LiH³⁺ at a bond length of 1.5, lowest π state: bounding the mean inverse distance from the nucleus of charge 3 from both sides by a moment bootstrap

An electron moves around two fixed nuclei on the z axis: A, of charge 3, at z = −0.75, and B, of charge 1, at z = 0.75. Its distances are a from A and b from B. E is the lowest level with angular momentum 1 about the z axis. In atomic units, without the constant Coulomb energy between A and B,
  H = −∇²/2 + V, with V = −3/a − 1/b.
Take it as known from a trial state that E ≤ −1.66462. The trial state's other means are not bounds, however. The task is to bound the mean inverse distance from the nucleus of charge 3 in the exact state, without a basis set.

The configurations are |a − b| ≤ 1.5 ≤ a + b. Let c = (a² + b² − 2.25)/(2ab), the cosine of the angle between the directions to A and B. The lowest state is unique and has no nodes beyond those that its symmetry forces, so it is χ times a function of a and b, where χ = x + iy. As ∇²χ = 0, ∇²(χf) = χΔf, where Δf = ∇²f + 2∇χ·∇f/χ. Then
  |∇a|² = 1, |∇b|² = 1, ∇a·∇b = c, Δa = 4/a, Δb = 4/b.
The quantity to bound is the mean of O = 1/a. In the trial state, which comes from a large variational calculation, this mean is about 0.809 (computed).

Let ψ be the lowest state, ⟨X⟩ the mean of X with weight |ψ|², and g = ∇ ln(ψ/χ). For any function f, ⟨f(H − E)⟩ = 0, which after integrating by parts reads
  ⟨f|g|²/2 + f(V − E) − Δf/4⟩ = 0.
For any vector field Y, integrating by parts gives
  ⟨Y·g + div Y/2⟩ = 0,
where div includes the weight |χ|², so that div(h∇v) = ∇h·∇v + hΔv. Here Y and ∇f must stay bounded near the charges, have no jumps, and grow at most like a power, so that no boundary term is left. The bootstrap keeps a few of these identities, forgets that they come from a wave function, and allows any probability distribution of the configuration and of g that satisfies them. The bound is the most extreme mean of any allowed distribution. An identity that this distribution already satisfies can't improve it alone. One that it violates may not either, if other distributions tie with it. To prove a bound, add the identities with multipliers, so that f and Y become sums. Completing the square in g gives
  ⟨f(V − E) − Δf/4 + div Y/2 − |Y|²/(2f)⟩ ≤ 0, provided that f ≥ 0.
As f ≥ 0, this stays true with E raised to −1.66462. Call the function in these brackets U. Then if O + U ≥ C everywhere, ⟨O⟩ ≥ C, and if O − U ≤ C everywhere, ⟨O⟩ ≤ C. “Proved” means that this was verified rigorously for all configurations by Bernstein subdivision. Proved bounds are rounded outwards. Limits are for ε → 0⁺, and a vanishing probability can still add to a mean that is large there. The distributions are rounded, so they meet even the kept identities only to within about 3% of their terms.

Each round scans a list of 28 simple identities (26 for the upper bound) for single additions, taking each f with its matching Y. It also looks for groups, by adding all the identities up to some degree and, if they gain, dropping the least useful in turn. It sets aside additions that gain too little, are numerically doubtful, or would bring more than 6 new identities or 14 in all. Of the rest it keeps the one with the largest estimate of ln(old gap/new gap)/(n + 1), even if another has a better bound. Here n is the number of identities added, and the gap is to the trial state's mean of O. Any other additions shown are picked afterwards, and only if their bounds are worse and don't nearly tie. The tests on the distributions also come afterwards, and play no part in the choice.

First the lower bound. Start with (1), (2) and (3):
  (1) f = 1: ⟨|g|²⟩/2 − 3⟨1/a⟩ − ⟨1/b⟩ − E = 0.
  (2) Y = ∇a: ⟨∇a·g⟩ + 2⟨1/a⟩ = 0.
  (3) Y = ∇b: ⟨∇b·g⟩ + 2⟨1/b⟩ = 0.
With f = 0.6 and Y = 0.4∇a + 0.3∇b, ⟨O⟩ ≥ 0.59 is proved.
The allowed distribution with the smallest ⟨O⟩ is about this one (computed), which no wave function has:
  probability 1 at a = 2, b = 3.5 (on the axis, on the side of A), with g = −0.667∇a − 0.5∇b
  probability 0.3ε at a = 1.5 + ε, b = ε (at B), with g = −0.667∇a − 0.5∇b
  probability 0.091ε at a = ε, b = 1.5 + ε (at A), with g = −0.667∇a − 0.5∇b

Round 1. Some of the candidate identities, tested on this distribution with E = −1.66462:
  (4) f = b: ⟨b|g|²⟩/2 − ⟨1/b⟩ − 1 − 3⟨b/a⟩ − E⟨b⟩ = 0.
    Here the left side is 2.38 − 0.59 − 1.00 − 5.66 + 5.83 ≈ 0.96.
  (5) Y = b∇a: ⟨b∇a·g⟩ + 2⟨b/a⟩ + ⟨c⟩/2 = 0.
    Here the left side is −4.08 + 3.77 + 0.50 ≈ 0.19.
  (6) f = a: ⟨a|g|²⟩/2 − ⟨1/a⟩ − 3 − ⟨a/b⟩ − E⟨a⟩ = 0.
    Here the left side is 1.36 − 0.59 − 3.00 − 1.02 + 3.33 ≈ 0.08.
  (7) f = ab²: ⟨ab²|g|²⟩/2 − 5⟨a⟩/2 − ⟨b²/a⟩ − ⟨ab⟩ − 3⟨b²⟩ − ⟨bc⟩ − E⟨ab²⟩ = 0.
    Here the left side is 16.7 − 5.0 − 6.3 − 7.0 − 36.8 − 3.5 + 40.8 ≈ −1.1.
  (8) Y = ab²∇a: ⟨ab²∇a·g⟩ + 5⟨b²⟩/2 + ⟨abc⟩ = 0.
    Here the left side is −28.6 + 30.6 + 7.0 ≈ 9.0.
  (9) Y = ab²∇b: ⟨ab²∇b·g⟩ + 3⟨ab⟩ + ⟨b²c⟩/2 = 0.
    Here the left side is −28.6 + 21.0 + 6.1 ≈ −1.5.
  (10) Y = a∇a: ⟨a∇a·g⟩ + 5/2 = 0.
    Here the left side is −2.33 + 2.50 ≈ 0.17.
  (11) Y = a∇b: ⟨a∇b·g⟩ + 2⟨a/b⟩ + ⟨c⟩/2 = 0.
    Here the left side is −2.33 + 2.04 + 0.50 ≈ 0.21.
  (12) Y = b∇b: ⟨b∇b·g⟩ + 5/2 = 0.
    Here the left side is −4.08 + 2.50 ≈ −1.58.
Adding identities to those kept so far would give (computed):
  (7), (8) and (9): no gain (meaning under about 1% of what is left to gain)
  (6), (10) and (11): ⟨O⟩ ≥ 0.680
  (4), (5), (6) and (12): ⟨O⟩ ≥ 0.744
Keep (4), (5), (6) and (12). Leaving one of them out would give, for example (computed):
  (4), (5) and (6) alone: ⟨O⟩ ≥ 0.721
  (4), (5) and (12) alone: ⟨O⟩ ≥ 0.641
With f = 1.034 + 0.09a + 0.48b and Y = (0.54 + 1.1b)∇a + (1.05 − 0.09b)∇b, ⟨O⟩ ≥ 0.741 is proved.
The allowed distribution with the smallest ⟨O⟩ is about this one (computed), which no wave function has:
  probability 0.594 at a = 1.36, b = 1.66 (on the side of A), with g = −1.21∇a − 0.461∇b
  probability 0.19 at a = 2.43, b = 1.07 (on the side of B), with g = −0.972∇a − 0.54∇b
  probability 0.18 at a = 2.05, b = 3.55 (on the axis, on the side of A), with g = −1.52∇a − 0.25∇b
  probability 0.036 at a = 0.25, b = 1.25 (between A and B, on the side of A), with g = −1.16∇a − 0.566∇b

Round 2. Some of the candidate identities, tested on this distribution with E = −1.66462:
  (10) as above.
    Here the left side is −2.51 + 2.50 ≈ −0.01.
  (13) f = a²: ⟨a²|g|²⟩/2 − 5/2 − ⟨a²/b⟩ − 3⟨a⟩ − E⟨a²⟩ = 0.
    Here the left side is 3.66 − 2.50 − 1.93 − 4.94 + 4.96 ≈ −0.75.
  (14) Y = a²∇a: ⟨a²∇a·g⟩ + 3⟨a⟩ = 0.
    Here the left side is −4.58 + 4.94 ≈ 0.36.
  (15) f = ab: ⟨ab|g|²⟩/2 − ⟨a/b⟩ − ⟨b/a⟩ − ⟨a⟩ − 3⟨b⟩ − ⟨c⟩/2 − E⟨ab⟩ = 0.
    Here the left side is 4.11 − 1.03 − 1.30 − 1.65 − 5.62 − 0.31 + 5.25 ≈ −0.55.
  (16) Y = ab∇a: ⟨ab∇a·g⟩ + 5⟨b⟩/2 + ⟨ac⟩/2 = 0.
    Here the left side is −5.00 + 4.68 + 0.60 ≈ 0.28.
  (17) Y = ab∇b: ⟨ab∇b·g⟩ + 5⟨a⟩/2 + ⟨bc⟩/2 = 0.
    Here the left side is −4.49 + 4.12 + 0.65 ≈ 0.28.
  (18) Y = a²∇b: ⟨a²∇b·g⟩ + 2⟨a²/b⟩ + ⟨ac⟩ = 0.
    Here the left side is −4.15 + 3.85 + 1.21 ≈ 0.91.
  (11) as above.
    Here the left side is −2.19 + 2.06 + 0.31 ≈ 0.18.
Adding identities to those kept so far would give (computed):
  (10): ⟨O⟩ ≥ 0.744
  (15), (16) and (17): no gain
  (13), (14) and (18): ⟨O⟩ ≥ 0.767
  (11): ⟨O⟩ ≥ 0.753
Keep (13), (14) and (18). Leaving one of them out would give, for example (computed):
  (13) and (14) alone: no gain
  (13) and (18) alone: ⟨O⟩ ≥ 0.757
With f = 1.55 − 0.16a + 0.284b + 0.15a² and Y = (1.68 + 0.47b + 0.1a²)∇a + (0.61 − 0.05b + 0.16a²)∇b, ⟨O⟩ ≥ 0.765 is proved.
The allowed distribution with the smallest ⟨O⟩ is about this one (computed), which no wave function has:
  probability 0.712 at a = 1.28, b = 1.6 (on the side of A), with g = −1.27∇a − 0.387∇b
  probability 0.15 at a = 2.65, b = 4.15 (on the axis, on the side of A), with g = −1.29∇a − 0.454∇b
  probability 0.086 at a = 2.7, b = 1.2 (on the axis, on the side of B), with g = −1.16∇a − 0.672∇b
  probability 0.035 at a = 0.33, b = 1.83 (on the axis, on the side of A), with g = −1.25∇a − 0.26∇b
  probability 0.017 at a = 1.4, b = 0.8 (on the side of B), with g = −1.22∇a − 0.478∇b

Round 3. Some of the candidate identities, tested on this distribution with E = −1.66462:
  (19) Y = b²∇a: ⟨b²∇a·g⟩ + 2⟨b²/a⟩ + ⟨bc⟩ = 0.
    Here the left side is −7.57 + 5.62 + 1.33 ≈ −0.62.
  (15) as above.
    Here the left side is 4.64 − 0.89 − 1.37 − 1.58 − 5.83 − 0.31 + 5.70 ≈ 0.36.
  (16) as above.
    Here the left side is −5.56 + 4.86 + 0.54 ≈ −0.16.
  (17) as above.
    Here the left side is −4.88 + 3.94 + 0.67 ≈ −0.27.
  (11) as above.
    Here the left side is −2.06 + 1.79 + 0.31 ≈ 0.04.
  (10) as above.
    Here the left side is −2.49 + 2.50 ≈ 0.01.
Adding identities to those kept so far would give (computed):
  (19): ⟨O⟩ ≥ 0.773
  (15), (16) and (17): ⟨O⟩ ≥ 0.775
  (11): ⟨O⟩ ≥ 0.777
  (10): ⟨O⟩ ≥ 0.773
  (10) and (11): ⟨O⟩ ≥ 0.784
Keep (10) and (11). With f = 0.4466 + 0.59a + 0.188b and Y = (0.543 + a + 0.23b − 0.13a²)∇a + (0.17 + 0.2a − 0.03b + 0.13a²)∇b, ⟨O⟩ ≥ 0.782 is proved.
One more round was tried, but did not end in a better proved bound.

Now the upper bound. Start with (1), (2) and (3).
With f = 0.6 and Y = 1.4∇a + 0.3∇b, ⟨O⟩ ≤ 1.41 is proved.
The allowed distribution with the largest ⟨O⟩ is about this one (computed), which no wave function has:
  probability 1 at a = 2, b = 3.5 (on the axis, on the side of A), with g = −2.33∇a − 0.5∇b
  probability 1.1ε at a = 1.5 + ε, b = ε (at B), with g = −2.33∇a − 0.5∇b
  probability 0.91ε at a = ε, b = 1.5 + ε (at A), with g = −2.33∇a − 0.5∇b

Round 1. Some of the candidate identities, tested on this distribution with E = −1.66462:
  (4) as above.
    Here the left side is 14.0 − 1.4 − 1.0 − 9.3 + 5.8 ≈ 8.1.
  (5) as above.
    Here the left side is −9.91 + 6.23 + 0.50 ≈ −3.18.
  (6) as above.
    Here the left side is 8.01 − 1.41 − 3.00 − 2.22 + 3.33 ≈ 4.71.
  (10) as above.
    Here the left side is −5.66 + 2.50 ≈ −3.16.
  (11) as above.
    Here the left side is −5.66 + 4.44 + 0.50 ≈ −0.72.
  (12) as above.
    Here the left side is −9.91 + 2.50 ≈ −7.41.
  (15) as above.
    Here the left side is 28.0 − 2.2 − 3.1 − 2.0 − 10.5 − 0.5 + 11.7 ≈ 21.4.
  (16) as above.
    Here the left side is −19.8 + 8.8 + 1.0 ≈ −10.0.
  (17) as above.
    Here the left side is −19.8 + 5.0 + 1.8 ≈ −13.0.
Adding identities to those kept so far would give (computed):
  (4), (5), (6) and (10): ⟨O⟩ ≤ 0.90
  (6), (10) and (11): ⟨O⟩ ≤ 1.12
  (4), (5) and (12): ⟨O⟩ ≤ 1.14
  (15), (16) and (17): no gain
Keep (4), (5), (6) and (10). Leaving one of them out would give, for example (computed):
  (4), (5) and (6) alone: ⟨O⟩ ≤ 0.99
  (4), (5) and (10) alone: ⟨O⟩ ≤ 0.96
With f = 1.48 − 0.56a + 0.56b and Y = (2.3 − a + b)∇a + 0.7∇b, ⟨O⟩ ≤ 0.899 is proved.
The allowed distribution with the largest ⟨O⟩ is about this one (computed), which no wave function has:
  probability 0.7 at a = 1.33, b = 1.33 (in the midplane), with g = −1.55∇a − 0.473∇b
  probability 0.3 at a = 0.82, b = 2.32 (on the axis, on the side of A), with g = −1.64∇a − 0.3∇b
  probability 0.1ε at a = 1/ε, b = 1/ε + 1.5 (far away, on the axis, on the side of A), with g = −1.64∇a − 0.3∇b
  probability 0.082ε at a = 1/ε + 1.5, b = 1/ε (far away, on the axis, on the side of B), with g = −1.25∇a − 1.09∇b

Round 2. Some of the candidate identities, tested on this distribution with E = −1.66462:
  (13) as above.
    Here the left side tends to +∞.
  (14) as above.
    Here the left side tends to −∞.
  (18) as above.
    Here the left side tends to −∞.
  (11) as above.
    Here the left side is −1.83 + 1.61 + 0.28 ≈ 0.06.
  (20) f = a³: ⟨a³|g|²⟩/2 − 9⟨a⟩/2 − ⟨a³/b⟩ − 3⟨a²⟩ − E⟨a³⟩ = 0.
    Here the left side tends to +∞.
  (21) Y = a³∇b: ⟨a³∇b·g⟩ + 2⟨a³/b⟩ + 3⟨a²c⟩/2 = 0.
    Here the left side tends to −∞.
  (22) Y = a³∇a: ⟨a³∇a·g⟩ + 7⟨a²⟩/2 = 0.
    Here the left side tends to −∞.
  (12) as above.
    Here the left side is −2.70 + 2.50 ≈ −0.20.
Adding identities to those kept so far would give (computed):
  (13), (14) and (18): ⟨O⟩ ≤ 0.846
  (11): ⟨O⟩ ≤ 0.894
  (20), (21) and (22): ⟨O⟩ ≤ 0.845
  (12): ⟨O⟩ ≤ 0.887
Keep (20), (21) and (22). Leaving one of them out would give, for example (computed):
  (20) and (21) alone: ⟨O⟩ ≤ 0.855
  (20) and (22) alone: ⟨O⟩ ≤ 0.852
With f = 1.992 − 0.98a + 0.488b + 0.012a³ and Y = (2.785 − 1.6a + 0.9b + 0.03a³)∇a + (0.69 − 0.02a³)∇b, ⟨O⟩ ≤ 0.847 is proved.
The allowed distribution with the largest ⟨O⟩ is about this one (computed), which no wave function has:
  probability 0.322 at a = 1.1, b = 0.9 (on the side of B), with g = −1.37∇a − 0.485∇b
  probability 0.26 at a = 2.25, b = 1.95 (on the side of B), with g = −1.46∇a − 0.528∇b
  probability 0.21 at a = 1.64, b = 3.14 (on the axis, on the side of A), with g = −1.58∇a − 0.31∇b
  probability 0.2 at a = 0.67, b = 2.17 (on the axis, on the side of A), with g = −1.53∇a − 0.29∇b
  probability 0.008 at a = 3, b = 1.5 (on the axis, on the side of B), with g = −1.34∇a − 1.39∇b

Round 3. Some of the candidate identities, tested on this distribution with E = −1.66462:
  (23) f = b²: ⟨b²|g|²⟩/2 − 5/2 − 3⟨b²/a⟩ − ⟨b⟩ − E⟨b²⟩ = 0.
    Here the left side is 7.3 − 2.5 − 10.1 − 1.9 + 7.1 ≈ −0.1.
  (19) as above.
    Here the left side is −7.86 + 6.70 + 1.45 ≈ 0.29.
  (24) Y = b²∇b: ⟨b²∇b·g⟩ + 3⟨b⟩ = 0.
    Here the left side is −7.37 + 5.71 ≈ −1.66.
  (12) as above.
    Here the left side is −2.99 + 2.50 ≈ −0.49.
  (11) as above.
    Here the left side is −2.03 + 1.76 + 0.29 ≈ 0.02.
Adding identities to those kept so far would give (computed):
  (19), (23) and (24): ⟨O⟩ ≤ 0.829
  (12): ⟨O⟩ ≤ 0.826
  (11): no gain
Keep (12). With f = 2.7266 − 1.105a + 0.287b + 0.016a³ and Y = (3.78 − 1.8a + 0.63b + 0.04a³)∇a + (0.79 − 0.08b − 0.02a³)∇b, ⟨O⟩ ≤ 0.8263 is proved.
The allowed distribution with the largest ⟨O⟩ is about this one (computed), which no wave function has:
  probability 0.529 at a = 0.88, b = 1.73 (on the side of A), with g = −1.46∇a − 0.28∇b
  probability 0.42 at a = 2.24, b = 2.43 (on the side of A), with g = −1.53∇a − 0.33∇b
  probability 0.051 at a = 1.3, b = 0.44 (on the side of B), with g = −1.24∇a − 0.49∇b

Round 4. Some of the candidate identities, tested on this distribution with E = −1.66462:
  (14) as above.
    Here the left side is −4.53 + 4.42 ≈ −0.11.
  (23) as above.
    Here the left side is 6.11 − 2.50 − 8.74 − 1.96 + 6.78 ≈ −0.31.
  (19) as above.
    Here the left side is −6.99 + 5.83 + 1.26 ≈ 0.10.
  (24) as above.
    Here the left side is −5.44 + 5.87 ≈ 0.43.
  (15) as above.
    Here the left side is 4.79 − 0.81 − 1.51 − 1.47 − 5.87 − 0.29 + 5.19 ≈ 0.03.
  (16) as above.
    Here the left side is −5.42 + 4.90 + 0.48 ≈ −0.04.
  (17) as above.
    Here the left side is −4.36 + 3.68 + 0.63 ≈ −0.05.
  (13) as above.
    Here the left side is 4.02 − 2.50 − 1.30 − 4.42 + 4.33 ≈ 0.13.
  (18) as above.
    Here the left side is −3.68 + 2.60 + 0.96 ≈ −0.12.
Adding identities to those kept so far would give (computed):
  (14): ⟨O⟩ ≤ 0.8239
  (19), (23) and (24): ⟨O⟩ ≤ 0.8198
  (15), (16) and (17): ⟨O⟩ ≤ 0.8234
  (13), (14) and (18): ⟨O⟩ ≤ 0.8235
Keep (19), (23) and (24). Leaving one of them out would give, for example (computed):
  (23) and (24) alone: ⟨O⟩ ≤ 0.8218
  (19) and (23) alone: ⟨O⟩ ≤ 0.8220
With f = 3.361 − 1.037a + 0.27b − 0.043b² + 0.0163a³ and Y = (4.437 − 1.7a + 0.91b − 0.13b² + 0.036a³)∇a + (1.133 − 0.3b + 0.025b² − 0.01a³)∇b, ⟨O⟩ ≤ 0.8202 is proved.

Together, 0.782 ≤ ⟨O⟩ ≤ 0.8202.